Stability against breakup of d π⁺ p̄ μ⁻

Four point charges move in continuous three-dimensional space, with H = Σ pᵢ²/2mᵢ + Σᵢ<ⱼ qᵢqⱼ/rᵢⱼ and ħ = 1. Particles 1 to 4 are d, p̄, π⁺, μ⁻, with charges +1, −1, +1, −1 and masses 17.75, 8.88, 1.321, 1 in muon masses, so that energies are in muonic hartree. Only Coulomb forces act, and nothing decays. E is the bottom of the spectrum, at zero total momentum. Labels such as 12 name groups of particles. Is there a bound state, and by how much?

All bounds are rounded outwards (lower ones down, upper ones up). Percentages come from the printed numbers and, except the first trial function's, are rounded down.

By the HVZ theorem the continuum starts at the lowest breakup into two fragments. A trial energy proves binding only against lower bounds on those. A fragment with no attraction counts as 0, and a pair with attraction −g/r and ν = 1/mᵢ + 1/mⱼ has −g²/(2ν). Triples are bounded below by a verified local energy (Barta) or by their pairs. Upper bounds come from Gaussians or from their own breakups. Rounded outwards:
12 (d p̄): g = 1, ν = 1/17.75 + 1/8.88, energy [−2.959445, −2.959444]
14 (d μ⁻): g = 1, ν = 1/17.75 + 1, energy [−0.473334, −0.473333]
23 (p̄ π⁺): g = 1, ν = 1/8.88 + 1/1.321, energy [−0.574968, −0.574967]
34 (π⁺ μ⁻): g = 1, ν = 1/1.321 + 1, energy [−0.284576, −0.284575]
123 (d p̄ π⁺): [−2.965160, −2.959444], not shown to be below its pair 12
124 (d p̄ μ⁻): [−2.965240, −2.959444], not shown to be below its pair 12
134 (d π⁺ μ⁻): [−0.474120, −0.473333], not shown to be below its pair 14
234 (p̄ π⁺ μ⁻): [−0.575735, −0.574967], not shown to be below its pair 23

The breakups are:
fragments | their charges | energy
12 + 34 | 0, 0 | [−3.244021, −3.244019]
124 + 3 | −1, +1 | [−2.965240, −2.959444]
123 + 4 | +1, −1 | [−2.965160, −2.959444]
14 + 23 | 0, 0 | [−1.048302, −1.048300]
234 + 1 | −1, +1 | [−0.575735, −0.574967]
134 + 2 | +1, −1 | [−0.474120, −0.473333]
13 + 24 | +2, −2 | 0
The lowest is 12 + 34.

A first trial function is exp(−Σ aᵢⱼrᵢⱼ²), with a₁₂ = 9.9, a₁₄ = 0.0017, a₂₃ = 0.0025, a₃₄ = 0.091 and the rest zero. Its kinetic energy is (3/2)Σaν ≈ (3/2)(9.9 × 0.1690 + 0.0017 × 1.056 + 0.0025 × 0.8696 + 0.091 × 1.757) ≈ 2.76. Each ⟨1/r⟩ is √(8/(πΩ)), where Ω is the pair's resistance in a network of conductances aᵢⱼ: Ω₁₂ = 0.1010, Ω₁₃ = 239.9, Ω₁₄ = 242.0, Ω₂₃ = 239.9, Ω₂₄ = 242.0, Ω₃₄ = 10.87. The potential energy is −5.021 + 0.1030 − 0.1026 − 0.1030 + 0.1026 − 0.4840 ≈ −5.51. The total, about −2.75, is 15% short of −3.244021.

Sums of such Gaussians, with every aᵢⱼ locally optimized as a random search adds terms, under a growing cap on their widths, give in ball arithmetic the upper bounds U. Margins are relative, and rounded down.
Gaussians | U | margin below −3.244021 | seconds
1 | −2.7506 | −15.3% | 0.2
3 | −3.1809 | −1.95% | 0.5
8 | −3.2361 | −0.245% | 1.4
20 | −3.243281 | −0.0229% | 3.1
60 | −3.243913 | −0.00333% | 6.4
200 | −3.243953 | −0.00210% | 21

The best U stays 6.6×10⁻⁵ above the fragments' upper bound, with ⟨r₂₄⟩ = 92 in the last trial state. So no binding is found, though these bounds don't exclude it. A separate splitting of H into triples gives E ≥ −3.256, so the binding energy is at most 0.0120.